28 free fermions in a dodecomino

· · A · ·
B · C D E
F G H · ·
I J K L ·

A to L are unit squares. Spinless fermions fill the lowest 28 levels λₙ of the continuum −∇² in their union, which has hard walls. Bound each level and the total energy. Which level is sin πx sin πy?

Bounds are rounded outwards (lower ones down, upper ones up). Gaps and percentages come from the printed bounds.

With area 12, the Li–Yau bound on the sum is 2π×28²/12 ≥ 410.5. Cutting the region into rectangles, and freeing each side that isn't entirely wall, lowers every level. A rectangle's levels are π² times the sum of (half-waves/length)² along x and y:

piece | size | hard on | levels/π²
A, B | 1×1 | left, right, top | 1 + (1/2)² = 5/4; 1 + (3/2)² = 13/4; too high: 2² + (1/2)² = 17/4
C | 1×1 | left | (1/2)² + 0 = 1/4; (1/2)² + 1 = 5/4; (3/2)² + 0 = 9/4; (3/2)² + 1 = 13/4; too high: (1/2)² + 2² = 17/4
DE | 2×1 | right, bottom, top | (1/4)² + 1 = 17/16; (3/4)² + 1 = 25/16; (5/4)² + 1 = 41/16; too high: (1/4)² + 2² = 65/16
FGHIJK | 3×2 | left, bottom | (1/6)² + (1/4)² = 13/144; (1/2)² + (1/4)² = 5/16; (1/6)² + (3/4)² = 85/144; (5/6)² + (1/4)² = 109/144; (1/2)² + (3/4)² = 13/16; (5/6)² + (3/4)² = 181/144; (7/6)² + (1/4)² = 205/144; (1/6)² + (5/4)² = 229/144; (1/2)² + (5/4)² = 29/16; (7/6)² + (3/4)² = 277/144; (5/6)² + (5/4)² = 325/144; (3/2)² + (1/4)² = 37/16; (3/2)² + (3/4)² = 45/16; (7/6)² + (5/4)² = 421/144; (1/6)² + (7/4)² = 445/144; too high: (1/2)² + (7/4)² = 53/16
L | 1×1 | right, bottom, top | (1/2)² + 1 = 5/4; (3/2)² + 1 = 13/4; too high: (1/2)² + 2² = 17/4

Hard partitions raise every level:

piece | size | levels/π²
AC | 1×2 | 1 + (1/2)² = 5/4; 1 + 1 = 2; 1 + (3/2)² = 13/4; 2² + (1/2)² = 17/4; 1 + 2² = 5; 2² + 1 = 5; too high: 2² + (3/2)² = 25/4
B, L | 1×1 | 1 + 1 = 2; 1 + 2² = 5; 2² + 1 = 5; too high: 2² + 2² = 8
DE | 2×1 | (1/2)² + 1 = 5/4; 1 + 1 = 2; (3/2)² + 1 = 13/4; (1/2)² + 2² = 17/4; 1 + 2² = 5; 2² + 1 = 5; too high: (3/2)² + 2² = 25/4
FGHIJK | 3×2 | (1/3)² + (1/2)² = 13/36; (2/3)² + (1/2)² = 25/36; (1/3)² + 1 = 10/9; 1 + (1/2)² = 5/4; (2/3)² + 1 = 13/9; 1 + 1 = 2; (4/3)² + (1/2)² = 73/36; (1/3)² + (3/2)² = 85/36; (2/3)² + (3/2)² = 97/36; (4/3)² + 1 = 25/9; (5/3)² + (1/2)² = 109/36; 1 + (3/2)² = 13/4; (5/3)² + 1 = 34/9; (4/3)² + (3/2)² = 145/36; (1/3)² + 2² = 37/9; 2² + (1/2)² = 17/4; (2/3)² + 2² = 40/9; 1 + 2² = 5; 2² + 1 = 5; too high: (5/3)² + (3/2)² = 181/36

Crouzeix–Raviart levels μₙ on triangles of diameter at most h give 1/λₙ ≤ 1/μₙ + (0.1893h)² (Liu). This proves λ₃₁ ≥ 43.5, which lets the Lehmann–Goerisch method turn 30 piecewise polynomial Ritz functions into lower bounds. Level by level, there are four lower bounds and two upper ones:

n | ≥ cut | ≥ enclosing 5×4 box | ≥ Liu | ≥ Lehmann | ≤ Ritz | ≤ partitioned
1 | 0.89 | 1.01 | 3.32 | 3.3403 | 3.3404 | 3.57
2 | 2.46 | 2.19 | 6.04 | 6.0824 | 6.0825 | 6.86
3 | 3.08 | 2.86 | 7.89 | 7.9882 | 7.9883 | 10.97
4 | 5.82 | 4.04 | 9.92 | 10.0012 | 10.0014 | 12.34
5 | 7.47 | 4.16 | 10.33 | 10.4110 | 10.4111 | 12.34
6 | 8.01 | 5.94 | 11.83 | 11.9017 | 11.9018 | 12.34
7 | 10.48 | 6.02 | 12.36 | 12.4395 | 12.4397 | 14.26
8 | 12.33 | 6.93 | 13.72 | 13.8094 | 13.8095 | 19.74
9 | 12.33 | 7.13 | 15.14 | 15.2536 | 15.2537 | 19.74
10 | 12.33 | 8.78 | 16.03 | 16.1380 | 16.1381 | 19.74
11 | 12.33 | 9.10 | 17.61 | 17.7368 | 17.7369 | 19.74
12 | 12.40 | 10.26 | 19.60 | 19.7392 | 19.7393 | 19.74
13 | 14.05 | 10.48 | 19.62 | 19.8046 | 19.8047 | 20.02
14 | 15.42 | 11.44 | 21.67 | 21.9177 | 21.9178 | 23.31
15 | 15.69 | 11.86 | 22.95 | 23.2049 | 23.2051 | 26.60
16 | 17.88 | 12.33 | 25.05 | 25.3230 | 25.3232 | 27.42
17 | 18.98 | 13.42 | 25.73 | 26.0272 | 26.0274 | 29.89
18 | 22.20 | 14.82 | 26.27 | 26.5950 | 26.5952 | 32.08
19 | 22.27 | 15.42 | 28.19 | 28.5729 | 28.5733 | 32.08
20 | 22.82 | 15.81 | 29.85 | 30.2329 | 30.2336 | 32.08
21 | 25.29 | 16.18 | 31.80 | 32.2368 | 32.2375 | 37.29
22 | 27.75 | 16.67 | 34.06 | 34.6140 | 34.6156 | 39.76
23 | 28.85 | 17.00 | 34.45 | 34.9660 | 34.9677 | 40.58
24 | 30.49 | 18.97 | 36.51 | 37.0934 | 37.0963 | 41.95
25 | 32.07 | 19.73 | 36.75 | 37.4917 | 37.4940 | 41.95
26 | 32.07 | 19.76 | 37.60 | 38.3130 | 38.3175 | 41.95
27 | 32.07 | 19.96 | 39.12 | 39.9203 | 39.9262 | 43.87
28 | 32.07 | 21.73 | 40.14 | 40.9263 | 40.9367 | 49.35

Below, bracketing sums the cut and partitioned columns, and the finer Liu row and the last row sum theirs. The other rows are separate runs. Rows with a polynomial degree use Lehmann–Goerisch and Ritz, on meshes that are plain or graded towards the re-entrant corners. Liu's totals are compared with the last upper bound.

method | size | total ≥ | total ≤ | gap/upper | time
bracketing | 6 and 5 pieces | 489 | 732 | 33% | –
Liu, h = 0.35 | 532 edges | 536.7 | – | 16% | 80 ms
Liu, h = 0.088 | 9040 edges | 633.5 | – | 1.3% | 1.5 s
degree 2 | 149 functions | no bound, as Ritz value 30 is 47.30 | 684.4 | – | 20 ms
degree 3 | 367 functions | 587 | 646 | 9.1% | 60 ms
degree 3, graded | 877 functions | 605 | 645 | 6.2% | 0.1 s
degree 5, graded | 3991 functions | 642.081 | 642.115 | 0.0053% | 0.6 s

The function sin πx sin πy vanishes on every grid line, so 2π² = 19.739… is an exact level. Only the enclosure of λ₁₂ contains it, so it is that level, and simple. It has 12 nodal domains, which is all that Courant's theorem allows.